Barta bounds for the 4fφ level of ClH¹⁷⁺ at R = 0.3

An electron in ℝ³ has H = −½Δ − 17/r_A − 1/r_B in atomic units, with A and B fixed 0.3 apart. With ξ = (r_A+r_B)/0.3 and η = (r_B−r_A)/0.3, 4fφ is ρ³e^(3iφ)f(ξ)g(η), in cylindrical ρ and φ, where f has no node and g has no node. We enclose its energy E without any integral.

Bounds are rounded outwards (lower ones down, upper ones up). Gaps come from the printed bounds.

The atomic ψ = ρ³e^(3iφ)exp(−(17/4)r_A) has Hψ/ψ = −289/32 − 1/r_B, which has no floor. With both cusps, ρ³e^(3iφ)exp(−(17/4)r_A − (1/4)r_B) has Hψ/ψ = −145/16 − (17/16)cos θ, where AB subtends θ at the electron, so −81/8 ≤ E ≤ −8.

For E = −(200/9)p², 2r_Ar_B(H−E) acts on fg as the sum of
X = −(ξ²−1)∂² − 8ξ∂ + p²(ξ²−1) − 5.4ξ and Y = −(1−η²)∂² + 8η∂ + p²(1−η²) − 4.8η.
X's lowest eigenvalue α and Y's lowest β grow with p and cancel at 4fφ, so α + β ≥ 0 at some p proves E ≥ −(200/9)p². By Barta's inequality they lie within the ranges of Xf/f and Yg/g for positive trial functions.

From below, take p = 0.676, t = (ξ−1)/(ξ+1) in [0,1), and f = e^(−0.676ξ). Then Xf/f has the term (1.352×4 − 5.4)ξ ≥ 0.008, and the rest is 0, which runs from 0.0000 at t = 0 to 0.0000 at 1. Adding the ξ term's 0.008, α ≥ 0.008.
Put g = exp(∫v dη) with v = 0.6. Then Yg/g = 0.4570 − 4.8η − 0.4570η² − (1−η²)(0.36) + 8η(0.6)
= 0.0970 − 0.0970η²,
whose turning and end values are 0.0000 at η = −1, 0.0970 at 0 and 0.0000 at 1. So β ≥ 0.000, α + β ≥ 0.008, and E ≥ −(200/9)(0.676)² ≥ −10.156. Here and below, coefficients are shown rounded, but each step and value uses the exact ones.

From above, take p = 0.671, and f = (ξ+1)^(0.02) e^(−0.671ξ). Then Xf/f has the term (1.342×4.02 − 5.4)ξ ≤ −0.00516, and the rest is −0.1068 − 0.0604t, which runs from −0.1068 at t = 0 to −0.1672 at 1. Adding the ξ term's −0.00516, α ≤ −0.112.
Put g = exp(∫v dη) with v = 0.6. Then Yg/g = 0.4502 − 4.8η − 0.4502η² − (1−η²)(0.36) + 8η(0.6)
= 0.0902 − 0.0902η²,
whose turning and end values are 0.0000 at η = −1, 0.0902 at 0 and 0.0000 at 1. So β ≤ 0.091, α + β ≤ −0.021, and E ≤ −(200/9)(0.671)² ≤ −10.005.

At p = 0.676, β's floor 0.000 becomes −4.80 without the coefficient 0.6.

Tuning p and the polynomials in the two exponents, of the listed degrees in t and η, gives these bounds on E. It starts from a fit to the finite-difference results below. The slack is how far the floors lie under α and β at the true p.
degrees | lower | upper | gap/(−E) | slack under α, β | time
0, 0 | −16.3 | −6.6 | 96% | 0.01, 5 | 4 ms
0, 1 | −10.126 | −10.040 | 0.85% | 0.01, 0.08 | 30 ms
1, 2 | −10.0700 | −10.0668 | 0.032% | 0.0001, 0.001 | 70 ms
1, 3 | −10.0692 | −10.0674 | 0.018% | 0.0001, 0.0001 | 70 ms
2, 4 | −10.068979 | −10.068966 | 0.00013% | 5×10⁻⁶, 2×10⁻⁶ | 70 ms

Finite differences, uncertified, give E ≈ −10.0690 and α = −β ≈ −0.08157.